Magnetization steps of spins 1/2 and 1 on a heptagonal bipyramid

Sites 1…7 have spin s = 1/2; sites 8, 9 have spin s = 1. H = Σ J Sᵢ·Sⱼ over 21 bonds:
J = 2 on 1–2, 1–7, 2–3, 3–4, 4–5, 5–6, 6–7
J = 1 on 1–8, 1–9, 2–8, 2–9, 3–8, 3–9, 4–8, 4–9, 5–8, 5–9, 6–8, 6–9, 7–8, 7–9
Bound the lowest energy E(S) of each total spin. With M the total Sᶻ, which M are provably the ground state's in H − hM?

Bounds on E(S) are rounded outwards (lower ones down, upper ones up), and the largest ε is rounded up. Gaps, steps and percentages come from the printed numbers.

The polarized state has E(11/2) = 21×0.5 = 10.5. A magnon Σ uᵢS⁻ᵢ lowers this by ε if εuᵢ = Σⱼ J sⱼ(uᵢ − uⱼ). Here Σⱼ J sⱼ is 4 on {1…7} and 3.5 on {8,9}, which leads to ε(ε − 7/2)(ε − 11/2)(ε³ − 13ε² + 54ε − 71)² = 0. The largest ε is the top root of ε³ − 13ε² + 54ε − 71, just under 5.802 (2-fold). With each spin split into 2s spins 1/2, magnons are bosons whose hard cores and SᶻSᶻ repulsion (J > 0) only raise the energy, so E(11/2 − k) ≥ 10.5 − 5.802k, and ε is the saturation field.

For S = 3/2, split H − 3.5M into solvable pieces and their symmetry images, whose minima add up to a lower bound. S(A) sums the spins on the sites A, and a ⊗ b → c gives the sizes of two spins and of their sum. M′ is a piece's own M:
  0.75 S₁·S₂ − 0.75M′ is least at 1/2 ⊗ 1/2 → 0: 0.75×(−0.75) − 0.75×0 = −0.5625; likewise S₁·S₇, S₂·S₃, S₃·S₄, S₄·S₅, S₅·S₆ and S₆·S₇
  0.125 S₁·S(2,7) is least at 1/2 ⊗ 1 → 1/2: 0.125×(−1) = −0.125; likewise S₂·S(1,3), S₃·S(2,4), S₄·S(3,5), S₅·S(4,6), S₆·S(5,7) and S₇·S(1,6)
  0.25 S(1,2,8)² − 0.5M′ is least at spin 0: 0.25×0 − 0.5×0 = 0 [14 images]
Bonds in several pieces get their full J: 0.75 + 2×0.5 + 2×0.125 = 2 on 1–2; 2×0.5 = 1 on 1–8 (and bonds equivalent by symmetry). The pieces' fields total 2×0.75 + 4×0.5 = 3.5 on 1…7; 7×0.5 = 3.5 on 8, 9. Subtract the squares' s(s+1) terms, 12.25. The sum is −7×0.5625 − 7×0.125 − 12.25 = −17.0625, so at M = S, E(S) ≥ −17.0625 + 3.5S.

A moment bound minimizes ⟨H⟩ requiring only ⟨O†O⟩ ≥ 0 for spin polynomials O of a given degree (at degree 3, scalars and vectors on connected sites), and that S² acts as S(S+1) in the moments used. From degree 2 it also uses two facts about a sector's lowest state: ⟨[H, Sᵢ·Sⱼ×Sₖ]⟩ = 0, and ⟨[O, [H, O]]⟩ ≥ 0 for O = Σ c Sᵢ·Sⱼ. At S = 3/2 the sizes are 5 (<0.1 s), 37 (<0.1 s) and 146 (0.3 s) moments. Certified bounds on E(S), with the pieces retuned for each S:
S | multiplets | magnons ≥ | pieces ≥ | degree 1 ≥ | degree 2 ≥ | degree 3 ≥ | trial ≤
9/2 | 8 | 4.698 | 3.804 | −0.887 | 4.478 | 4.698 | 4.699
7/2 | 29 | −1.104 | −2.693 | −5.530 | −0.964 | −0.672 | −0.612
5/2 | 62 | −6.906 | −8.167 | −9.085 | −4.816 | −4.733 | −4.710
3/2 | 83 | −12.708 | −11.813 | −11.551 | −7.316 | −7.228 | −7.210
1/2 | 62 | −18.510 | −14.000 | −12.920 | −8.413 | −8.413 | −8.112
At S = 1/2 the degree 3 minimization didn't converge, so the previous column's bound is repeated.

Relative to the spectrum's width, about 10.5 + 8.112 = 18.612, the worst gaps to the trial energies are 56% for magnons (at S = 1/2), 32% for pieces (at S = 1/2), 30% for degree 1 (at S = 9/2), 1.9% for degree 2 (at S = 7/2) and 1.6% for degree 3 (at S = 1/2).

M = S is lowest wherever its trial energy − hS is below the lower bound − hS′ of every other spin S′. That proves these steps below saturation:
  M = 1/2 between h = 0 and −7.228 + 8.112 = 0.884
  M = 3/2 between h = −7.21 + 8.413 = 1.203 and −4.733 + 7.21 = 2.477
  M = 5/2 between h = −4.71 + 7.228 = 2.518 and −0.672 + 4.71 = 4.038
  M = 7/2 between h = −0.612 + 4.733 = 4.121 and 4.698 + 0.612 = 5.31
  M = 9/2 between h = 4.699 + 0.672 = 5.371 and 10.5 − 4.699 = 5.801
The widest of these, at 5/11 of the full M, spans 26% of the saturation field.